Lowest level of an octomino with free and repulsive walls

· A B C ·
D E F G H

In the union of these 8 unit squares, a particle has the energy ∫|∇ψ|² + ∮αψ², so that ∂ψ/∂n + αψ = 0 on the boundary. Here α = 1 along the top of D and the top of ABC; and α = 0 (free, or Neumann) on every other wall. Bound the lowest eigenvalue λ, in the continuum. Then bound the probabilities of some well-occupied squares.

Bounds, including those on probabilities, are rounded outwards (lower ones down, upper ones up). Gaps and the probabilities' ranges come from the printed bounds.

A constant ψ gives λ ≤ (1×4)/8 = 1/2. Along a straight run of squares, the energy per unit probability is at least the lowest level of an interval with the same length and end coefficients.

direction | runs | length | α at the ends | level ≥
along x | ABC | 3 | 0, 0 | 0
along x | DEFGH | 5 | 0, 0 | 0
along y | AE, BF, CG | 2 | 0, 1 | 0.2899
along y | D | 1 | 0, 1 | 0.7401
along y | H | 1 | 0, 0 | 0

No square's two runs are cheaper than H's, so slicing gives only λ ≥ 0.

From above, try a piecewise bilinear ψ with these corner values:

 ·  5  5  7  7  ·
 4  7 10 12 15 19
 7  8 11 14 17 19

Summed over A to H, ∫|∇ψ|² = (96 + 174 + 276 + 52 + 60 + 52 + 78 + 64)/6 = 142 and ∫ψ² = (1686 + 2688 + 3918 + 1546 + 2946 + 4996 + 7608 + 11056)/36 = 3037/3. The integral of ψ² is 424/3 where α = 1. So λ ≤ 850/3037 ≤ 0.2799.

Hersch's method gives each shared edge its own number p, and adds p∫ψ² over that edge to the energy on one side and −p∫ψ² on the other, which changes nothing in total. Each square then separates into intervals with these Robin coefficients at their ends (α at walls), and λ is at least the lowest square's level. The table gives each interval's two coefficients and its ground state, with rounded constants and coordinates measured within the square, and adds up the exact levels, each rounded down.

square | x ends: ground state | y ends: ground state | level ≥
A | (0, −0.205): cosh(0.469x) | (−0.193, 1): cos(0.693y + 0.27) | −0.2199 + 0.4804 = 0.2605
B | (0.205, −0.19): sinh(0.154x + 0.98) | (−0.326, 1): sin(0.532(1−y) + 0.49) | −0.0239 + 0.2831 = 0.2592
C | (0.19, 0): cos(0.423(1−x)) | (−0.452, 1): sin(0.285(1−y) + 0.28) | 0.1785 + 0.0811 = 0.2596
D | (0, −0.416): cosh(0.693x) | (0, 1): cos(0.860y) | −0.4807 + 0.7401 = 0.2594
E | (0.416, −0.235): cos(0.280x − 0.98) | (0, 0.193): cos(0.426y) | 0.0784 + 0.1811 = 0.2595
F | (0.235, −0.218): sinh(0.184x + 1.1) | (0, 0.326): cos(0.542y) | −0.0341 + 0.2934 = 0.2593
G | (0.218, −0.285): cosh(0.363x + 0.69) | (0, 0.452): cos(0.626y) | −0.1321 + 0.3914 = 0.2593
H | (0.285, 0): cos(0.510(1−x)) | (0, 0): 1 | 0.2598

Hence λ ≥ 0.2592, set by B. Subdividing tightens this. Each row below uses the optimal p on its grid for the lower bound, and Rayleigh–Ritz with piecewise biquadratic functions for the upper one. Graded parts grow as 1:3:5:… from both ends.

parts per side | numbers p | functions | lower | upper | gap/upper | time
1 | 9 | 47 | 0.2596 | 0.2660 | 2.4% | 5 ms
2 equal | 50 | 157 | 0.2622 | 0.2652 | 1.1% | 10 ms
4 graded | 228 | 569 | 0.26391 | 0.26470 | 0.30% | 20 ms
8 graded | 968 | 2161 | 0.26440 | 0.26462 | 0.083% | 60 ms
16 graded | 3984 | 8417 | 0.264548 | 0.264602 | 0.020% | 0.3 s

Add a potential ±v where the ground state has probability P. As a trial state it gives λ(±v) ≤ λ ± vP, so with λ ≤ 0.264602, Hersch's lower bounds on λ(+v) and λ(−v) confine P.

place | v | λ(+v) ≥ | λ(−v) ≥ | proved range of P | best trial state
H | 0.02 | 0.270762 | 0.258084 | 30.8% to 32.6% | 31.7%
G | 0.05 | 0.274852 | 0.253975 | 20.5% to 21.3% | 20.9%
F | 0.05 | 0.271095 | 0.257764 | 12.9% to 13.7% | 13.3%
C | 0.05 | 0.269417 | 0.259486 | 9.6% to 10.3% | 9.9%